Bounds from closed walks for the Hubbard model on a chain with four-rings and four sites per cell at n = 1

Spin-½ electrons move on an infinite one-dimensional lattice with sites A, B, C and D in each cell. Each cell's bonds, with the far end's cell offset in brackets, are of five types:
  α: A–C
  β: B–D
  γ: C–D
  δ: A–D(1), D–A(1)
  ζ: C–C(1)
Coordination numbers are 3 for A, 1 for B, and 4 for C and D.

  H = −Σ_bonds t T_ij + Σ_sites U d_i,

with T_ij = Σ_σ (c†_iσ c_jσ + h.c.), n_i = n_i↑ + n_i↓ and d_i = n_i↑ n_i↓. Here t = 1 and U = 4. There is n = 1 electron per site, and e is the ground-state energy per site. What do closed walks prove about e and ⟨d⟩?

Bounds are rounded outwards (lower ones down, upper ones up). Gaps come from the printed bounds, as does the percentage after “at least”, which is rounded down.

The Langer–Mattis bound. The lattice is bipartite, so averaging over particle–hole conjugation makes every ⟨n_iσ⟩ = ½. Then b_iσ = (2n_i,−σ − 1)c_iσ has {b, b†} = 1 and ⟨{c, b†}⟩ = 0, so c and b obey Pauli's principle as two orbitals would. Since d = (c†b + b†c)/4 + n_σ/2, H is quadratic in them apart from U/4 per site, and a level ε of the hopping matrix gives the block [[ε, 0.5], [0.5, 0]] for each spin. Filling the negative levels gives
  e ≥ 1 − avg √(ε² + 1),
where avg is the mean over that matrix's spectrum. The Fermi sea in a staggered magnetic field ±Δ has ⟨d_i⟩ = ¼ − m_i², m_i being its staggered shift of ⟨n_i↑⟩. With |U|m² ≥ 2Δm − Δ²/|U|,
  e ≤ 1 + Δ²/4 − avg √(ε² + Δ²).

At wave number k the levels solve ε⁴ + (2 cos k)ε³ − (5 + 2 cos 2k)ε² − (4 cos k + 2 cos 3k)ε + 1 = 0. Let w count the walks of j steps to each site. Then Σw², averaged over the start, is M_2j = avg ε^2j.
  From A, by j:
    1: 1 on D(−1), C, D(1). Σw² = 3.
    2: 3 on A; 2 on C(−1), C(1); 1 on A(−2), B(−1), D, B(1), A(2). Σw² = 22.
    3: 8 on C; 7 on D(−1), D(1); 3 on C(−2), A(−1), A(1), C(2); 1 on D(−3), B, D(3). Σw² = 201.
    4: 22 on A; 21 on C(−1), C(1); 15 on D; 11 on A(−2), A(2); 7 on B(−1), B(1); 6 on D(−2), D(2); 4 on C(−3), C(3); 1 on A(−4), B(−3), B(3), A(4). Σw² = 2039.
  From B, by j:
    1: 1 on D. Σw² = 1.
    2: 1 on A(−1), B, C, A(1). Σw² = 4.
    3: 4 on D; 2 on C(−1), C(1); 1 on D(−2), A, D(2). Σw² = 27.
    4: 9 on C; 7 on A(−1), A(1); 4 on B; 3 on C(−2), D(−1), D(1), C(2); 1 on A(−3), B(−2), B(2), A(3). Σw² = 235.
    5: 27 on D; 22 on C(−1), C(1); 15 on A; 12 on D(−2), D(2); 6 on A(−2), A(2); 4 on C(−3), C(3); 3 on B(−1), B(1); 1 on D(−4), D(4). Σw² = 2334.
  From C, by j:
    1: 1 on C(−1), A, D, C(1). Σw² = 4.
    2: 4 on C; 2 on A(−1), D(−1), A(1), D(1); 1 on C(−2), B, C(2). Σw² = 35.
    3: 9 on C(−1), D, C(1); 8 on A; 3 on A(−2), D(−2), A(2), D(2); 2 on B(−1), B(1); 1 on C(−3), C(3). Σw² = 353.
    4: 35 on C; 22 on D(−1), D(1); 21 on A(−1), A(1); 16 on C(−2), C(2); 9 on B; 4 on A(−3), D(−3), A(3), D(3); 3 on B(−2), B(2); 1 on C(−4), C(4). Σw² = 3752.
  From D, by j:
    1: 1 on A(−1), B, C, A(1). Σw² = 4.
    2: 4 on D; 2 on C(−1), C(1); 1 on D(−2), A, D(2). Σw² = 27.
    3: 9 on C; 7 on A(−1), A(1); 4 on B; 3 on C(−2), D(−1), D(1), C(2); 1 on A(−3), B(−2), B(2), A(3). Σw² = 235.
    4: 27 on D; 22 on C(−1), C(1); 15 on A; 12 on D(−2), D(2); 6 on A(−2), A(2); 4 on C(−3), C(3); 3 on B(−1), B(1); 1 on D(−4), D(4). Σw² = 2334.
Carried on to j = 6, this gives M_2 = (3 + 1 + 4 + 4)/4 = 3, M_4 = (22 + 4 + 35 + 27)/4 = 22, M_6 = (201 + 27 + 353 + 235)/4 = 204, M_8 = (2039 + 235 + 3752 + 2334)/4 = 2090, M_10 = 22513 and M_12 = 249328.

In x = ε², the square root has negative even derivatives and positive odd ones. So Gauss's quadrature overestimates its mean, and Radau's, with an extra node at x = 0, underestimates it.
  One Gauss node, at M_2: e ≥ 1 − √(3 + 1) ≥ −1.0000.
  One Radau node, at M_4/M_2 = 22/3 with weight M_2²/M_4 = 9/22, and Δ = 1.6: 1 + 0.64 − (13/22) × 1.6 − (9/22)√(22/3 + 2.56) gives e ≤ −0.5921.
More nodes are zeros of the orthogonal polynomials P_(j+1) = εP_j − a_j P_(j−1), with a_j = 3, 13/3, 128/39, 2751/832, 154505/58688, ≈2.7256. Numbers marked ≈ are rounded from exact fractions, which the later steps use. An equation with ≈ has rounded coefficients, and the nodes solve the exact one. Each sum is of weight × square root, and its bound is certified from unrounded values.
  Gauss, to M_6: 13x² − 138x + 128 = 0 at 1.02687 and 9.58852; 0.76954 × 1.42368 + 0.23046 × 3.25400 ≈ 1.84550, so e ≥ −0.8455.
  Radau, to M_8, Δ = 1.5: 64x² − 891x + 2182 = 0 at 3.17136 and 10.75052; 0.42026 × 1.50000 + 0.42650 × 2.32838 + 0.15324 × 3.60562 ≈ 2.17597, so e ≤ −0.6134.
  Gauss, to M_10: 1834x³ − 30361x² + 113782x − 47540 = 0 at 0.47671, 4.83764 and 11.24018; 0.59956 × 1.21520 + 0.27908 × 2.41612 + 0.12136 × 3.49860 ≈ 1.82747, so e ≥ −0.8275.
  Radau, to M_12, Δ = 1.5: x³ − 19.28x² + 99.986x − 118.85 ≈ 0 at 1.69256, 6.12683 and 11.46076; 0.32860 × 1.50000 + 0.37821 × 1.98559 + 0.18755 × 2.89428 + 0.10564 × 3.70280 ≈ 2.17786, so e ≤ −0.6153.
Walks of 16 steps give −0.8253 ≤ e ≤ −0.6156, and of 24 or 32 steps give −0.8248 ≤ e ≤ −0.6156, in <0.1 s. By Radau's rule the lower formula is at most −0.8247.

Anderson's bound instead spreads one cell of H − μN over equivalent terms of an operator h on the sites A0 C0 B1 C1 D1 A2, numbered from 1, and takes its lowest level over all particle numbers. Sites are named by position, so B1 is site B of cell 1. The best weights, at μ = 2, round to
  h = −T_12 − T_35 − T_45 − 1.43 T_15 − 0.57 T_56 − T_24 + 4.22 d_1 − 0.22 d_6 + 4 d_3 + 2.93 d_2 + 1.07 d_4 + 4 d_5 − 2.11 n_1 + 0.11 n_6 − 2 n_3 − 1.47 n_2 − 0.53 n_4 − 2 n_5.
With 0, 1, 2, … electrons the lowest levels are about 0.00, −4.22, −7.69, −9.73, −11.01, −11.617, −11.615, −11.617, −11.00, −9.73, −7.69, −4.22, 0.00. The proved minimum gives e ≥ [−11.6169 + 2 × 4]/4 ≥ −0.9043. A separate certificate, not shown, has less rounded coefficients, and its own minimum over all particle numbers gives −0.9037.
Below, U varies, and the best bounds' gap is relative to |upper bound|.
U | Langer–Mattis | cluster | upper bound | gap
1 | −1.1930 | −1.3442 | −1.1418 | 4.5%
2 | −1.0396 | −1.1711 | −0.9151 | 14%
4 | −0.8248 | −0.9037 | −0.6156 | 34%
8 | −0.5719 | −0.5896 | −0.3526 | 62%
16 | −0.3411 | −0.3320 | −0.1844 | 80%
The cluster is better at U = 16. At large U the two formulas tend to −6/|U| and −3/|U|.

At U = 4, a matrix-product state of bond dimension 100 improves the upper bound to −0.6878, so at least 34% of the gap between the two 32-step bounds lies on the upper side. Thus −0.8248 ≤ e ≤ −0.6878. The lower bound comes from walks of 32 steps, by a separate certificate that is not shown. Since e is concave in U with slope ⟨d⟩, the chord to U = 16 gives ⟨d⟩ ≥ (−0.3320 + 0.6878)/12 ≥ 0.029, and that to U = 1 gives ⟨d⟩ ≤ (−0.6878 + 1.1930)/3 ≤ 0.169. Uncertified, the lower formula's slope is 0.087, and the best trial state has 0.106.